Counting the levels of ClLi¹⁹⁺ under −12.5 at R = 0.8

An electron in ℝ³ has H = −½Δ − 17/r_A − 3/r_B in atomic units, with A and B fixed 0.8 apart. How many states, not counting spin, lie below E = −12.5?

Intervals for energies are rounded outwards (lower ends down, upper ends up). The percentage comes from the printed numbers.

The united atom, of charge 20, has n < 4 there, or 1 + 4 + 9 = 14 states. The classical phase space holds 19.6. None of this is a proof.

With ξ = (r_A+r_B)/0.8, η = (r_B−r_A)/0.8 and axial angular momentum ±m, 2r_Ar_B(H + 12.5) splits into
X = −∂(ξ²−1)∂ + m²/(ξ²−1) + 4(ξ²−1) − 16ξ and Y = −∂(1−η²)∂ + m²/(1−η²) + 4(1−η²) − 11.2η.
Its positive prefactor keeps the number of negative directions, so each pair of eigenvalues with αᵢ + βⱼ < 0 is one level under −12.5, whose united-atom name has l = j+m and n = i+l+1. On Laguerre and Legendre series X and Y are diagonal plus squares. Dropping all squares gives αᵢ ≥ 4(2i+m+1) − m²/4 − 28 and βⱼ ≥ l(l+1) − 11.2. Keeping the squares among the first N and L coefficients raises these floors, and setting the other coefficients to zero gives ceilings. That brackets the number of levels at each m:
N | L | m=0 | m=1 | m=2 | m≥3 | states | time
0 | 0 | 0–20 | 0–14 | 0–8 | 0–4 | 0–72 | 1 ms
2 | 3 | 5–14 | 3–7 | 1–3 | 0 | 13–34 | 7 ms
3 | 5 | 8–9 | 4 | 1 | 0 | 18–19 | 8 ms
4 | 7 | 8 | 4 | 1 | 0 | 18 | 10 ms

Here are the eigenvalues, each certified to a unit in its last place, and the last β with which each α has a negative sum. All of them grow with m, so the first empty m ends the list.
m = 0: α = −16.9, −10.9, −1.9, 9.8, …; β = −5.7, 4.1, 10.4, 15.3, 22.8, …. −16.9 pairs up to 15.3 (1sσ to 4fσ); −10.9 pairs up to 10.4 (2sσ to 4dσ); −1.9 pairs up to −5.7 (3sσ).
m = 1: α = −15.71, −7.44, 3.15, …; β = 0.04, 8.62, 15.17, 22.77, …. −15.71 pairs up to 15.17 (2pπ to 4fπ); −7.44 pairs up to 0.04 (3pπ).
m = 2: α = −14.0, −4.0, …; β = 6.4, 14.6, …. −14.0 pairs up to 6.4 (3dδ).
m = 3: α = −12.0, …; β = 13.7, …. No sum is negative.
That makes exactly 8 + 2×(4 + 1) = 18 states.

Compared with the united atom, 4fπ, 4dσ and 4fσ have sunk below −12.5. As 18 > 14, merging the nuclei, which does bound the ground state from below, fails for excited ones. The last level in is 4dσ, in [−12.93, −12.92], and the first out is 4fδ, in [−12.09, −12.08]. Phase space was 8.9% too high.

At R = 1.6, X's last terms become 16(ξ²−1) − 32ξ, and Y's 16(1−η²) − 22.4η.
m = 0: α = −27.7, −15.2, 1.5, 21.4, …; β = −12.8, 5.0, 18.7, 25.1, 30.9, …. −27.7 pairs up to 25.1 (1sσ to 4fσ); −15.2 pairs up to 5.0 (2sσ, 3pσ); 1.5 pairs up to −12.8 (3sσ).
m = 1: α = −22.8, −7.8, 10.7, …; β = −3.0, 13.1, 24.4, …. −22.8 pairs up to 13.1 (2pπ, 3dπ); −7.8 pairs up to −3.0 (3pπ).
m = 2: α = −17.5, −0.5, …; β = 7.1, 21.4, …. −17.5 pairs up to 7.1 (3dδ).
m = 3: α = −12.0, …; β = 17.5, …. No sum is negative.
That makes exactly 7 + 2×(3 + 1) = 15 states. From R = 0.8, the list loses 4fπ and 4dσ.

At R = 3.2, X's last terms become 64(ξ²−1) − 64ξ, and Y's 64(1−η²) − 44.8η.
m = 0: α = −51.3, −23.2, 9.2, 45.2, …; β = −27.1, 6.6, 36.3, 56.3, …. −51.3 pairs up to 36.3 (1sσ to 3dσ); −23.2 pairs up to 6.6 (2sσ, 3pσ); 9.2 pairs up to −27.1 (3sσ).
m = 1: α = −38.4, −8.0, 26.4, …; β = −9.3, 22.5, 49.8, …. −38.4 pairs up to 22.5 (2pπ, 3dπ); −8.0 pairs up to −9.3 (3pπ).
m = 2: α = −25.3, 7.3, …; β = 8.6, 38.5, …. −25.3 pairs up to 8.6 (3dδ).
m = 3: α = −12.0, …; β = 26.7, …. No sum is negative.
That makes exactly 6 + 2×(3 + 1) = 14 states. From R = 0.8, the list loses 4fπ, 4fσ and 4dσ.